Sturmian bounds for HeH₃⁴⁺ as an uneven chain

Nuclei 1–4, of charges 1, 2, 1, 1, are fixed on the z axis at 0, 1, 2.5 and 4.5. An electron in ℝ³, at distances r₁, …, r₄ from them, has H = −½Δ − 1/r₁ − 2/r₂ − 1/r₃ − 1/r₄ in atomic units. We enclose its ground energy E.

Bounds are rounded outwards (lower ones down, upper ones up), and the ratios Mv/v up for E's lower bound and down for its upper one. Gaps and percentages of −E come from the printed bounds.

The point group is C∞v, and no two sites are equivalent. The table gives the distances Rᵢⱼ, the potential of the other charges Zⱼ, and ⟨H⟩ (rounded up) in each nucleus's own 1s orbital. Distances, overlaps and matrices are shown rounded, but used unrounded.
site | to 1 | to 2 | to 3 | to 4 | Σ Zⱼ/Rᵢⱼ | 1s energy
1 | 0 | 1 | 2.5 | 4.5 | 2.62 | −2.57
2 | 1 | 0 | 1.5 | 3.5 | 1.95 | −3.89
3 | 2.5 | 1.5 | 0 | 2 | 2.23 | −2.53
4 | 4.5 | 3.5 | 2 | 0 | 1.29 | −1.76
Site 2 gives E ≤ −3.89, and merging all 5 units of charge gives E ≥ −12.5.

In the inner product of −½Δ + k²/2, k/rᵢ = Σₙ Pᵢₙ/n, where Pᵢₙ projects on the n² Sturmians of shell n about site i (hydrogen orbitals, all with exponent k). So H ≥ −k²/2 exactly when K = Σ ZᵢPᵢₙ/n is at most k (Birman–Schwinger). Past shell N, replacing 1/n by 1/(N+1) raises K and gives a lower bound on E, while replacing it by 0 gives an upper bound. As Σₙ Pᵢₙ = 1, either leaves a finite matrix.

For N = 1, K ≤ 2.5 + ½Σ ZᵢPᵢ₁, and that sum's nonzero eigenvalues are those of Mᵢⱼ = S(Rᵢⱼ)Zⱼ, with the overlap S(R) = (1+kR)e^(−kR). For a positive v, the top one lies between the least and greatest (Mv)ᵢ/vᵢ (Collatz–Wielandt). At k = 3.6, S(1) = 0.126, S(1.5) = 0.029, S(2) = 0.0061, S(2.5) = 0.0012 and the rest are under 0.0005. Here are M and a v:
M | 1 | 2 | 3 | 4 | v | Mv/v
1 | 1 | 0.251 | 0.001 | <0.001 | 1 | 1.253
2 | 0.126 | 2 | 0.029 | <0.001 | 1 | 2.155
3 | 0.001 | 0.058 | 1 | 0.006 | 1 | 1.066
4 | <0.001 | <0.001 | 0.006 | 1 | 1 | 1.007
So K ≤ 2.5 + 2.155/2 ≤ 3.6, and E ≥ −6.48.
For the upper bound, K ≥ Σ ZᵢPᵢ₁. At k = 2.2, S(1) = 0.355, S(1.5) = 0.159, S(2) = 0.066, S(2.5) = 0.027, S(3.5) = 0.0039 and S(4.5) = 0.00055. Here are M and a v:
M | 1 | 2 | 3 | 4 | v | Mv/v
1 | 1 | 0.709 | 0.027 | 0.001 | 2 | 2.431
2 | 0.355 | 2 | 0.159 | 0.004 | 4 | 2.216
3 | 0.027 | 0.317 | 1 | 0.066 | 1 | 2.321
4 | 0.001 | 0.008 | 0.066 | 1 | 0 | –
So K reaches 2.216 ≥ 2.2, and E ≤ −2.42.

More shells, with k tuned, give these bounds in interval arithmetic. Only functions invariant under C∞v are needed, as the ground state is positive.
N | functions | tail 5/(N+1) | lower | upper | gap/(−E) | time
1 | 4 | 5/2 | −6.19 | −2.49 | 94% | 20 ms
2 | 12 | 5/3 | −4.80 | −3.06 | 44% | 20 ms
3 | 24 | 5/4 | −4.36 | −3.42 | 24% | 20 ms
4 | 40 | 1 | −4.18 | −3.58 | 15% | 20 ms
6 | 84 | 5/7 | −4.03 | −3.76 | 6.9% | 20 ms
8 | 144 | 5/9 | −3.98 | −3.86 | 3.0% | 40 ms
12 | 312 | 5/13 | −3.955 | −3.919 | 0.91% | 80 ms
16 | 544 | 5/17 | −3.948 | −3.931 | 0.43% | 0.3 s
20 | 840 | 5/21 | −3.9452 | −3.9363 | 0.23% | 0.8 s
From N = 12 to 20 the gap falls like N^−2.7. The upper bound passes site 2's −3.89 by N = 12. An uncertified Ritz calculation in 217 Gaussians gives −3.9418.

A cut only misprices the weight beyond it. Here, uncertified, are the N = 20 trial state's weights ⟨Pᵢₙ⟩ in percent, the Gaussians' ⟨1/rᵢ⟩ = −∂E/∂Zᵢ, and the same derivative of the N = 2 lower bound.
site | n=1 | 2 | 3 | 4 | 5 | 6 | 7 | 8 | 9 | n>9 | ⟨1/rᵢ⟩ | at N=2
1 | 17.3 | 37.4 | 27.9 | 7.5 | 3.2 | 1.8 | 1.0 | 0.7 | 0.6 | 2.6 | 1.05 | 1.27
2 | 88.9 | 9.5 | 1.2 | 0.1 | 0.1 | 0.1 | <0.1 | <0.1 | <0.1 | 0.1 | 2.05 | 2.72
3 | 3.2 | 13.9 | 31.2 | 25.4 | 9.8 | 5.3 | 2.9 | 1.8 | 1.2 | 5.3 | 0.667 | 0.969
4 | <0.1 | <0.1 | 0.5 | 2.8 | 9.6 | 18.6 | 19.5 | 12.0 | 8.2 | 28.8 | 0.284 | 0.925
So ⟨−½Δ⟩ ≈ −3.942 + 1.05 + 2×2.05 + 0.667 + 0.284 ≈ 2.2. Cutting only some sites from 20 shells to 2 drops the lower bound from −3.946 to −4.424 for {4} (12% of −E), −4.121 for {3} (4.4%), −4.011 for {1} (1.7%) and −3.949 for {2} (0.076%).

Changing the charge of {2}, at N = 20:
charge | E
0.5 | [−1.7875, −1.7864]
1 | [−2.3155, −2.3138]
1.5 | [−3.0292, −3.0253]
2 | [−3.9452, −3.9363]
2.5 | [−5.087, −5.068]
3 | [−6.470, −6.438]
E is concave in it, with slope −⟨1/r₂⟩. So the chords from 2 to 1.5 and 2.5 prove 1.8 ≤ ⟨1/r₂⟩ ≤ 2.31.